Temple's bound for an excited level of LiHeH₄⁸⁺ as a piece of the square lattice

Nuclei 1–6, of charges 1, 1, 3, 2, 1, 1, are fixed in the xy plane at (0,0), (0,1), (1,0), (1,1), (2,1) and (2,2), in units of 0.8. An electron in ℝ³, at distances r₁, …, r₆ from them, has H = −½Δ − 1/r₁ − 1/r₂ − 3/r₃ − 2/r₄ − 1/r₅ − 1/r₆ in atomic units. We enclose the lowest level E that transforms like z under Cs, about the centroid, from a trial function's mean ⟨H⟩ and variance σ².

Bounds are rounded outwards (lower ones down, upper ones up), and gaps come from the printed numbers. Each basis's ⟨H⟩ and Eckart's numerator are rounded up, and ρ and Eckart's denominator down.

The point group is Cs, and no two sites are equivalent. The distances, which the sums use unrounded, are
site | to 1 | to 2 | to 3 | to 4 | to 5 | to 6 | others' charge/distance, summed
1 | 0 | 0.8 | 0.8 | 1.13 | 1.79 | 2.26 | 7.77
2 | 0.8 | 0 | 1.13 | 0.8 | 1.6 | 1.79 | 7.59
3 | 0.8 | 1.13 | 0 | 0.8 | 1.13 | 1.79 | 6.08
4 | 1.13 | 0.8 | 0.8 | 0 | 0.8 | 1.13 | 8.02
5 | 1.79 | 1.6 | 1.13 | 0.8 | 0 | 0.8 | 7.59
6 | 2.26 | 1.79 | 1.79 | 1.13 | 0.8 | 0 | 5.70

All trial functions below have E's symmetry. If ρ is at most the next level of that symmetry, then ⟨(H−E)(H−ρ)⟩ ≥ 0, so E ≥ ⟨H⟩ − σ²/(ρ − ⟨H⟩) once ⟨H⟩ < ρ. Birman–Schwinger with N Sturmian shells on each of the 6 sites and a bounded tail certifies these floors under the first three such levels:
N | lowest | second | third | time
2 | −6.68 | −5.41 | −5.12 | 30 ms
4 | −5.83 | −4.03 | −3.79 | 30 ms
6 | −5.79 | −3.94 | −3.72 | 70 ms
8 | −5.78 | −3.93 | −3.71 | 0.2 s
11 | −5.773 | −3.925 | −3.708 | 2.3 s
So take ρ = −3.93.

Now give each site Gaussians with exponents 0.06×2.5ʲ, j = 0–16 for p, 0–7 for d and 2–5 for f, and keep their combinations of that symmetry; the interval integrals take 16 s. Temple uses the Ritz vector, and Lehmann's bound is Temple's maximized over the basis, which grows in j or in angular momentum, whichever gives the smaller σ². The split is the percentage of σ² within 0.05 of a site, from 0.05 to 0.5, and beyond 0.5 (uncertified).
basis | size | ⟨H⟩ | σ² ≤ | split | Temple | Lehmann | its gap/(−E)
p, j≤4 | 30 | −5.722 | 0.694 | 1/61/38 | −6.11 | −6.00 | 4.8%
p, j≤6 | 42 | −5.736 | 0.312 | 2/40/58 | −5.91 | −5.88 | 2.5%
pd, j≤6 | 126 | −5.7705 | 0.0569 | 13/73/14 | −5.802 | −5.796 | 0.44%
pd, j≤8 | 150 | −5.77070 | 0.0152 | 16/33/51 | −5.7790 | −5.7783 | 0.13%
pdf, j≤8 | 222 | −5.77121 | 0.00412 | 62/25/13 | −5.7735 | −5.7733 | 0.036%
pdf, j≤11 | 240 | −5.771221 | 0.000800 | 7/26/67 | −5.77166 | −5.77162 | 0.0069%
pdf, j≤16 | 270 | −5.771221 | 0.000753 | 1/28/71 | −5.77163 | −5.77159 | 0.0064%
In the last row Temple's bound is 0.000753/1.84 ≈ 0.00041 under ⟨H⟩, and beats the Sturmian floor −5.773.

Raising the top exponent from 92 to 1431 divides σ² by 5.2 and lifts Temple's bound by 0.0018, while the unrounded ⟨H⟩ moves by 2×10⁻⁶.

Leaving out some of the 270 functions moves the two unrounded bounds as follows:
left out | ⟨H⟩ rises by | Lehmann falls by
j>8 | 2.3×10⁻⁶ | 0.0017
exponents up to 0.15 | 4.9×10⁻⁶ | 2.1×10⁻⁵
d | 0.013 | 0.052
f | 0.00051 | 0.0051
those on {1} | 0.00035 | 0.0021
those on {2} | 0.00024 | 0.0036
those on {3} | 0.022 | 0.039
those on {4} | 0.0072 | 0.037
those on {5} | 0.00025 | 0.0019
those on {6} | 4.8×10⁻⁵ | 0.00034

With ρ = −5.41 from N = 2, Temple's last gap would be 0.0021 in place of 0.00041. Lehmann's method with two levels under ρ = −3.71 gives E ≥ −5.77155. Its floor for the second level of this symmetry is no better than the Sturmian one, which, with the second Ritz value, puts that level in [−3.92500, −3.92406], which is [1.8462, 1.8475] above E. By Eckart's inequality, at most (⟨H⟩ − E)/(ρ − E) ≤ 0.00033/1.84 ≤ 0.00018 of the last Ritz vector's squared norm lies outside the true state. Altogether −5.77155 ≤ E ≤ −5.771221.